Relaxation rate of a facilitated spin chain

In equilibrium the sites of an infinite chain independently hold 0 or 1, with probabilities 1/4 and 3/4. Site i is redrawn at rate 1 if at least one of the sets {i + 1} and {i + 2} holds only 1's, and is frozen otherwise. Bound the generator's gap Δ.

All bounds are rounded outwards (lower ones down, upper ones up). The percentage width comes from the printed bounds, as does the percentage after “at least”, which is rounded down.

Minus the generator is H = Σhᵢ, where hᵢ = g(1 − average over site i), and the rate g depends on the context, which is written with a dot for that site. A site with 11 on its right is always mobile, so that string can spread to free any site, and only constants are invariant.

On 2 free sites (in parentheses) between fixed ones, the nonzero blocks of H are
(00,01,10,11)01: [[3,−3,0,0], [−1,4,0,−3], [0,0,3,−3], [0,−1,−1,2]]/4, eigenvalues 0, 1/2, 1, 3/2
(00,01,10,11)10 (and 1 more with this spectrum): [[6,−3,−3,0], [−1,4,0,−3], [−1,0,4,−3], [0,−1,−1,2]]/4, eigenvalues 0, 1 (×2), 2
(01,11)00: [[3,−3], [−1,1]]/4, eigenvalues 0, 1

On 3 free sites, the nonzero blocks of H are
(000,001,010,011,100,101,110,111)01: [[3,−3,0,0,0,0,0,0], [−1,7,0,−3,0,−3,0,0], [0,0,6,−3,0,0,−3,0], [0,−1,−1,5,0,0,0,−3], [0,0,0,0,3,−3,0,0], [0,−1,0,0,−1,5,0,−3], [0,0,−1,0,0,0,4,−3], [0,0,0,−1,0,−1,−1,3]]/4, characteristic polynomial x(2x − 1)(x − 1)(2x − 3)(8x² − 20x + 9)(8x² − 28x + 21), eigenvalues 0, 1/2, (5 − √7)/4, 1, (7 − √7)/4, …
(000,001,010,011,100,101,110,111)10 (and 1 more with this spectrum): [[6,−3,−3,0,0,0,0,0], [−1,7,0,−3,0,−3,0,0], [−1,0,7,−3,0,0,−3,0], [0,−1,−1,5,0,0,0,−3], [0,0,0,0,6,−3,−3,0], [0,−1,0,0,−1,5,0,−3], [0,0,−1,0,−1,0,5,−3], [0,0,0,−1,0,−1,−1,3]]/4, characteristic polynomial x(x − 1)²(2x − 3)(x − 2)²(4x² − 14x + 9), eigenvalues 0, (7 − √13)/4, 1 (×2), 3/2, 2 (×2), …
(001,011,101,111)00: [[6,−3,−3,0], [−1,4,0,−3], [−1,0,4,−3], [0,−1,−1,2]]/4, eigenvalues 0, 1 (×2), 2
(010,110)00: [[3,−3], [−1,1]]/4, eigenvalues 0, 1

A short certificate, checked exactly, is M = 0.2{h₁,h₂} + 0.8{h₂,h₃} + {h₁,h₃} + ΣᵢΣ_P aᵢ(P) Pᵢ ≥ 0, where h = ΣP, with one projector P for each context:
context | a₁, a₂, a₃ | 1 − Σa
·01 | 0.6, −0.58, 0.56 | 0.42
·10 | 0.01, 0.4, 0.17 | 0.42
·11 | 0.05, 0.4, 0.13 | 0.42
The anticommutators have total weight 1 at each distance up to 2, as in H², and farther terms commute and have products ≥ 0. So the translates of M add up to at most H² − 0.42H, and Δ ≥ 0.42.

Upper bounds. A test function Σₓe^(ikx)uₓ gives Δ ≤ f/S, its Dirichlet form over its variance, per site. Below, [w] is 1 where the string w occurs and 0 elsewhere. For u = [000000] at k = 0, f sums probability × rate × |change|² over one direction of each move that contributes: 00000(1→0)01 9/65536 × 1/4 × 4; 00000(1→0)1 9/16384 × 1/4 × 1; 10000(1→0)01 27/65536 × 1/4 × 1. S is the Fourier sum of the covariances at all distances, and both come from unrounded values. The best few distinct bounds from each length of string, with k the best multiple of π/2 or π/3 for each u:
u | mean | covariance at distance 0, 1, … | k | S | f | Δ ≤
[0] | 1/4 | 3/16 | 0 | 3/16 | 45/256 | 15/16
[10] | 3/16 | 39/256, −9/256 | π | 57/256 | 225/1024 | 75/76
[11] | 9/16 | 63/256, 27/256 | 0 | 117/256 | 495/1024 | 55/52
[000] | 1/64 | 63/4096, 15/4096, 3/4096 | 0 | 99/4096 | 99/4096 | 1
[101] | 9/64 | 495/4096, −81/4096, 27/4096 | π | 711/4096 | 765/4096 | 85/79
[0000] | 1/256 | 255/65536, 63/65536, 15/65536, 3/65536 | 0 | 417/65536 | 99/16384 | 132/139
[00000] | 1/1024 | 0.000976, 0.000243, 0.0000601, 0.0000143, … | 0 | 1695/1048576 | 99/65536 | 528/565
[000000] | 1/4096 | 0.000244, 0.0000610, 0.0000152, 3.76×10⁻⁶, … | 0 | 6813/16777216 | 99/262144 | 704/757
Optimizing u on 2, 3, 7, 9 sites (2, 4, 64, 256 parameters, 0.5 s) gives Δ ≤ 0.924, 0.817, 0.687, 0.659.

Lower bounds. Let εₘ be the least nonzero level of m consecutive terms with the worst fixed boundary. Terms more than 2 apart commute, so their products are ≥ 0, and ‖h‖ ≤ 1. Squaring the block and adding its translates, as Knabe did, then gives Δ ≥ (mεₘ − 2²)/(m − 2), which no length below makes positive. More flexibly, a semidefinite program makes Σᵢⱼhᵢhⱼ/(m − |i − j|) − γΣhᵢ/m + Y⊗1 − 1⊗Y ≥ 0 on the block, where Y acts on the excited states of m − 1 terms, within each class of strings that they connect. Over all translates Y cancels and only distant products are missing, so H² ≥ γH and Δ ≥ γ.
m | largest matrix | εₘ ≥ | that boundary | unknowns in Y | γ | seconds
3 | 8 | 1/2 | …01 | 19 | 0.477 | 0.04
4 | 16 | 1/2 | …01 | 91 | 0.565 | 0.07
5 | 32 | 1/2 | …01 | 395 | 0.586 | 0.2
6 | 64 | 1/2 | …01 | 1643 | 0.589 | 2
7 | 128 | 0.499999 | …01 | 6699 | 0.590 | 54
8 | 256 | 0.499999 | …01 | – | not run | 0.1

What mattered at m = 6. Each version of that inequality is limited by a worst block state (uncertified), whose products at distance 0, 1, … add up to about the best γ, in units of its energy. With Y = 0 it has 4, 4, 9, 21, 14, 48% of its energy on successive terms, whereas Y forces equal shares.
version | % of its energy in the leading contexts | products by distance | γ
Y = 0 | ·01: 77, ·10: 17, ·11: 6 | 1.000, −0.047, −0.645, 0.018, 0.005, 0.0003 | 0.331
no products beyond distance 2 | ·01: 62, ·11: 23, ·10: 15 | 1.000, 0.173, −0.645 | 0.527
full | ·01: 64, ·11: 23, ·10: 13 | 1.000, 0.193, −0.636, 0.023, 0.009, 0.001 | 0.589

So 0.590 ≤ Δ ≤ 0.659, a width of 10% of the upper bound. The level ε₈ ≤ 0.500001, with ≈0, ≈0, ≈0, ≈0, ≈0, ≈0, 50, 50% of its energy on successive terms, lies at least 15% below Δ: the ends put it inside the bulk gap.